Two qubits with Heisenberg exchange, and two modes with bond and anisotropic coupling

With Pauli matrices X, Y, Z and untruncated oscillators a and b, in units of a's quantum,
H = 1.5(Z₁ + Z₂) − 0.5(X₁X₂ + Y₁Y₂ + Z₁Z₂) + a†a + 1.5b†b + 0.15(X₁X₂ + Y₁Y₂ + Z₁Z₂)(a + a†) + [(0.4(X₁ + X₂) − 0.2i(Y₁ + Y₂))b† + h.c.].
Bound the ground energy E from below, by sums of squares and by constraints on the ground state's moments.

Bounds are rounded outwards (lower ones down, upper ones up). Gaps and percentages come from the printed numbers.

H is real and commutes with Z₁Z₂(−1)^(b†b) and the relabelling (2 → 1, 1 → 2). A Ritz state with up to 6 quanta gives E ≤ −3.54303189, which is S ≈ 0.0430 below the uncoupled level at −3.500. Dropping the squares A†A with A = 0.15(X₁X₂ + Y₁Y₂ + Z₁Z₂) + a and 1.5A†A with A = (4/15)(X₁ + X₂) − (2/15)i(Y₁ + Y₂) + b leaves −401/1200 + (209/150)(Z₁ + Z₂) − (401/600)X₁X₂ − (61/120)Y₁Y₂ − 0.455Z₁Z₂, so E ≥ −3.5805, a gap of 0.87 S.

Any other squares A†A may be dropped too, if what remains acts on the qubits alone. Letting A combine a, a†, b, b† and qubit operators of the same symmetry gives −3.543083, closing 99.9% of that gap. No single further pair of terms, a symmetrized Pauli operator times a lowering and a raising operator, gains much.

Pruned and rounded, such a certificate is H = R + Σ Qᵢⱼvᵢ†vⱼ, with Q positive semidefinite and given by its lower triangle:
v = (X₁X₂, Y₁Y₂, Z₁Z₂, a),
Q = [0.023; 0.023, 0.023; 0.023, 0.023, 0.023; 0.15, 0.15, 0.15, 1].
v = (X₁ + X₂, i(Y₁ + Y₂), b, b†),
Q = [0.384; −0.374, 0.368; 0.336, −0.265, 1.486; 0.064, −0.065, 0, 0.014].
Expanding reproduces H's terms with oscillators, here up to adjoints and relabelling:
X₁b: 0.336 + 0.064 = 0.4
iY₁b: 0.265 − 0.065 = 0.2
X₁X₂a: 0.15
Y₁Y₂a: 0.15
Z₁Z₂a: 0.15
a†a: 1
b†b: 1.486 + 0.014 = 1.5
What remains is R = −1.587 + 0.752(Z₁ + Z₂) − 1.222X₁X₂ − 1.19Y₁Y₂ − 0.454Z₁Z₂, whose lowest eigenvalue gives E ≥ −3.546. This short version closes 92% of the first gap.

Allowing every A that is linear in the oscillators is the same as minimizing ⟨H⟩ over moments of degree 2 with all ⟨A†A⟩ ≥ 0, and gives −3.54303193. An eigenstate also has ⟨[H, O]⟩ = 0.
A ground state has ⟨O†[H, O]⟩ ≥ 0 as well, since O cannot lower its energy. The cases that limit the fourth moments are
O = a²: ⟨0.3(X₁X₂a†²a + Y₁Y₂a†²a + Z₁Z₂a†²a) + 2a†²a²⟩ ≤ 0.
O = ab: ⟨0.4(X₁a†b†a + X₂a†b†a) − 0.2i(Y₁a†b†a + Y₂a†b†a) + 0.15(X₁X₂a†b†b + Y₁Y₂a†b†b + Z₁Z₂a†b†b) + 2.5a†b†ab⟩ ≤ 0.
O = b²: ⟨0.8(X₁b†²b + X₂b†²b) − 0.4i(Y₁b†²b + Y₂b†²b) + 3b†²b²⟩ ≤ 0.

In the table O runs over the products whose commutator fits the degree, and ⟨Oᵢ†[H, Oⱼ]⟩ is a positive matrix. A row keeps the bound from a subset of its constraints if that came out higher.
constraints | moments | lower bound | gap/S | time
degree 2: squares | 44 | −3.54303193 | 9.3e-7 | 10 ms
and [H, O] | 44 | −3.54303192 | 7.0e-7 | 10 ms
and O†[H, O] | 44 | −3.54303192* | 7.0e-7 | 30 ms
degree 4: squares alone | 189 | −3.54303193 | 9.3e-7 | 60 ms
and O†[H, O] for O = a², ab, b² | 189 | −3.54303190* | 2.3e-7 | 90 ms
and [H, O] | 189 | −3.54303190* | 2.3e-7 | 0.1 s
and O†[H, O] | 189 | −3.54303190* | 2.3e-7 | 0.2 s
*Proved, but the solver was too inaccurate to tell whether these constraints give more.
Squares of degree 4 alone gain nothing, as their quartic terms cannot cancel. The solver's residuals are bounded with the ground state's ‖aᵏψ‖ ≤ 0.45ᵏ and ‖bᵏψ‖ ≤ 0.8ᵏ, which follow from taking those powers for O. Maximizing ⟨H⟩ under the last row's constraints gives E ≤ −3.5430318 with no trial state.

With ⟨H⟩ held below the Ritz bound, the sixth row encloses these moments of the equal mixture of ground states:
moment | first row's optimum (uncertified) | proved
⟨Z₁⟩ | −0.995 | [−0.9946, −0.9945]
⟨X₁X₂⟩ | 0.026 | [0.0257, 0.0258]
⟨Y₁Y₂⟩ | −0.015 | [−0.0154, −0.0153]
⟨Z₁Z₂⟩ | 0.990 | [0.9895, 0.9896]
⟨X₁b⟩ | −0.054 | [−0.0541, −0.0540]
⟨iY₁b⟩ | 0.049 | [0.0487, 0.0488]
⟨X₁X₂a⟩ | −0.004 | [−0.0039, −0.0038]
⟨Y₁Y₂a⟩ | 0.002 | [0.0022, 0.0023]
⟨Z₁Z₂a⟩ | −0.148 | [−0.1485, −0.1484]